A ±J spin glass on the triangular tube, repeating every 21 sites

The infinite triangular tube has sites (0,0,0), (0,1,0), (0,0,1), repeated with period (1,0,0), with metric R² = x² + y² + yz + z². Spins σ = ±1 have H = −Σ J σσ′, with bonds on the pairs at R² = 1. The couplings have period (7,0,0). A cell's sites are a (0,0,0), b (1,0,0), c (2,0,0), d (3,0,0), e (4,0,0), f (5,0,0), g (6,0,0), h (0,1,0), i (1,1,0), j (2,1,0), k (3,1,0), l (4,1,0), m (5,1,0), n (6,1,0), o (0,0,1), p (1,0,1), q (2,0,1), r (3,0,1), s (4,0,1), t (5,0,1), u (6,0,1). Two letters name a bond, which may cross into the next cell. Unless listed, J = 1.

Sample 1: J = −1 on ab, cd, cq, dk, gu, hn, ho, mt, nu, qr, rs.
Sample 2: J = −1 on ao, cd, cq, fm, ft, gu, hi, ho, kr, lm, ls, pq, qr, st.
Sample 3: J = −1 on ab, es, fg, fm, hn, ou, rs, tu.
Sample 4: J = −1 on ab, bc, de, es, ij.

Bound each sample's ground-state energy per cell, E₀, over all configurations of the infinite lattice.

Per cell, E = −S + 2W, where S is the sum of the strengths |J|, and W is that sum over the broken (positive) terms. A loop with a negative product of J is frustrated: it must break a bond. If such loops are weighted so that those through each term add to at most its strength, their total weight is at most W. Those tried here repeat no letter, and loops must close in the infinite lattice.

Sample 1 has S = 42. Its shortest candidates have 3 terms (aho, cjq, dkr, fmt), and the best weights give W ≥ 4. Breaking ah, cj, dk, fm in every cell would pay for these, but gives abpo no break. Allowing up to 4, 5 terms (18, 38 candidates) gives 15/2, 8.
The certificate puts weight 1 on cjq, lmts; 1/2 on dkr, abpo, abih, aguo, agnh, desr, delk, fgut, hipo, hnuo, elkrs, fgnut. So E₀ ≥ −42 + 2·8 = −26.
Setting σ = +1 only on d, r, u, and reversing all spins with each step of (7,0,0), breaks ab, ag, cq, de, ho, kr, mt, tu, so W = 8 and E₀ = −26. The shortest loops proved 50% of W. A ground state can break terms with spare strength only at zero density, and here these are bc, bi, bp, cd, ef, fm, ij, ip, jk, mn, pq, qr.

Sample 2 has S = 42. Its shortest candidates have 3 terms (cjq, dkr, els, gnu), and the best weights give W ≥ 4. Breaking cj, dk, el, gn in every cell would pay for these, but gives abpo no break. Allowing up to 4, 5 terms (12, 36 candidates) gives 13/2, 7.
The certificate puts weight 1 on abpo, cdrq, fgnm, hnuo, ijqp, lmts, desrk. So E₀ ≥ −42 + 2·7 = −28.
Setting σ = −1 only on a, h, m, n, q, t, u, and reversing all spins with each step of (7,0,0), breaks ab, cd, gn, hn, jq, kr, ls, so W = 7 and E₀ = −28. The shortest loops proved 57% of W. Strength is spare on ag, ah, bc, bi, cj, ef, el, ft, gu, hi, jk, kl, tu.

Sample 3 has S = 42. Its shortest candidates have 3 terms (els, fmt), and the best weights give W ≥ 2. Breaking el, fm in every cell would pay for these, but gives abpo no break. Allowing up to 4 terms (10 candidates) gives 5.
The certificate puts weight 1 on abih, aguo, efts, klsr, mnut. So E₀ ≥ −42 + 2·5 = −32.
Setting σ = +1 only on f, s, t, and reversing all spins with each step of (7,0,0), breaks ab, ag, ef, ls, mt, so W = 5 and E₀ = −32. The shortest loops proved 40% of W. Strength is spare on bc, bp, cd, cj, cq, de, dk, dr, el, fg, fm, gn, hn, ho, ij, ip, jk, jq, lm, op, pq, qr.

Sample 4 has S = 42. Its shortest candidate has 3 terms (els), and the best weights give W ≥ 1. Breaking el in every cell would pay for it, but gives abpo no break. Allowing up to 4 terms (7 candidates) gives 4.
The certificate puts weight 1 on abih, delk, efts, ijqp. So E₀ ≥ −42 + 2·4 = −34.
Setting σ = +1 only on a, b, e, h, i, o, p, and reversing all spins with each step of (7,0,0), breaks ab, ef, el, pq, so W = 4 and E₀ = −34. The shortest loops proved 25% of W.

All this took 2 s.